A pentagon in the magnetic field B = 0.6

The vertices are (0, 0), (6, 0), (7, 3), (2, 5) and (0, 4). Bound the lowest eigenvalue λ₁ of the continuum (−i∇ − A)², with curl A = B and hard walls.

Bounds, including that on |A|, are rounded outwards (lower ones down, upper ones up). Percentages come from the printed bounds.

The flux is 0.6×27.5/2π = 2.63 quanta. Take A = B(−0.6y + 1.3, 0.4x − 1.2).

corner | A/B | squared
(0, 0) | (1.3, −1.2) | 3.13
(6, 0) | (1.3, 1.2) | 3.13
(7, 3) | (−0.5, 1.6) | 2.81
(2, 5) | (−1.7, −0.4) | 3.05
(0, 4) | (−1.1, −1.2) | 2.65

So |A| ≤ 1.77B, and by the triangle inequality no √λₙ moves faster than 1.77 per unit of B. If the bound so carried for level n exceeds Ritz value n − 1, Lehmann–Goerisch restores tight lower bounds below n. Each step thus spends at least one level. At B = 0, where Lehmann–Goerisch starts the chain from Liu's bound on a higher level, 0.75825 ≤ λ₁ ≤ 0.75826. Each row carries one bound to the next field, checks it against the Ritz value below it, and encloses λ₁ there.

at the old B | new B | carried bound | Ritz | λ₁
λ₁₅ ≥ 8.674 | 0.035 | (√8.674 − 0.06195)² ≥ 8.312 | λ₁₄ ≤ 8.260 | 0.7587 to 0.7588
λ₁₄ ≥ 8.210 | 0.075 | (√8.210 − 0.0708)² ≥ 7.809 | λ₁₃ ≤ 7.731 | 0.7605 to 0.7606
λ₁₃ ≥ 7.693 | 0.11 | (√7.693 − 0.06195)² ≥ 7.353 | λ₁₂ ≤ 7.308 | 0.7632 to 0.7633
λ₁₂ ≥ 7.275 | 0.185 | (√7.275 − 0.13275)² ≥ 6.576 | λ₁₁ ≤ 6.541 | 0.7724 to 0.7725
λ₁₁ ≥ 6.512 | 0.22 | (√6.512 − 0.06195)² ≥ 6.199 | λ₁₀ ≤ 6.153 | 0.7783 to 0.7784
λ₁₀ ≥ 6.139 | 0.29 | (√6.139 − 0.1239)² ≥ 5.540 | λ₉ ≤ 5.496 | 0.7929 to 0.7930
λ₉ ≥ 5.484 | 0.345 | (√5.484 − 0.09735)² ≥ 5.037 | λ₈ ≤ 4.994 | 0.8072 to 0.8073
λ₈ ≥ 4.985 | 0.39 | (√4.985 − 0.07965)² ≥ 4.635 | λ₇ ≤ 4.583 | 0.8207 to 0.8208
λ₇ ≥ 4.573 | 0.485 | (√4.573 − 0.16815)² ≥ 3.882 | λ₆ ≤ 3.835 | 0.8542 to 0.8543
λ₆ ≥ 3.831 | 0.565 | (√3.831 − 0.1416)² ≥ 3.296 | λ₅ ≤ 3.269 | 0.8875 to 0.8876
λ₅ ≥ 3.263 | 0.6 | (√3.263 − 0.06195)² ≥ 3.043 | λ₄ ≤ 2.837 | 0.903609 to 0.903620

After 11 steps with 661 quintic functions (2.5 s), 0.903609 ≤ λ₁ ≤ 0.903620, a width of 0.0076% of the magnetic shift, which is about 0.903620 − 0.75825 = 0.14537. Also 1.425 ≤ λ₂ ≤ 1.426 and 2.179 ≤ λ₃ ≤ 2.180. The Landau bound λ₁ ≥ B reaches 66% of λ₁, and the diamagnetic bound, which is the field-free 0.75825, reaches 84%. Uncertified, the field-free state has the position covariance C ≈ [1.28, −0.111; −0.111, 0.659], so its shift B² det C/tr C ≈ 0.154 in the best linear gauge is 1.06 times the true one.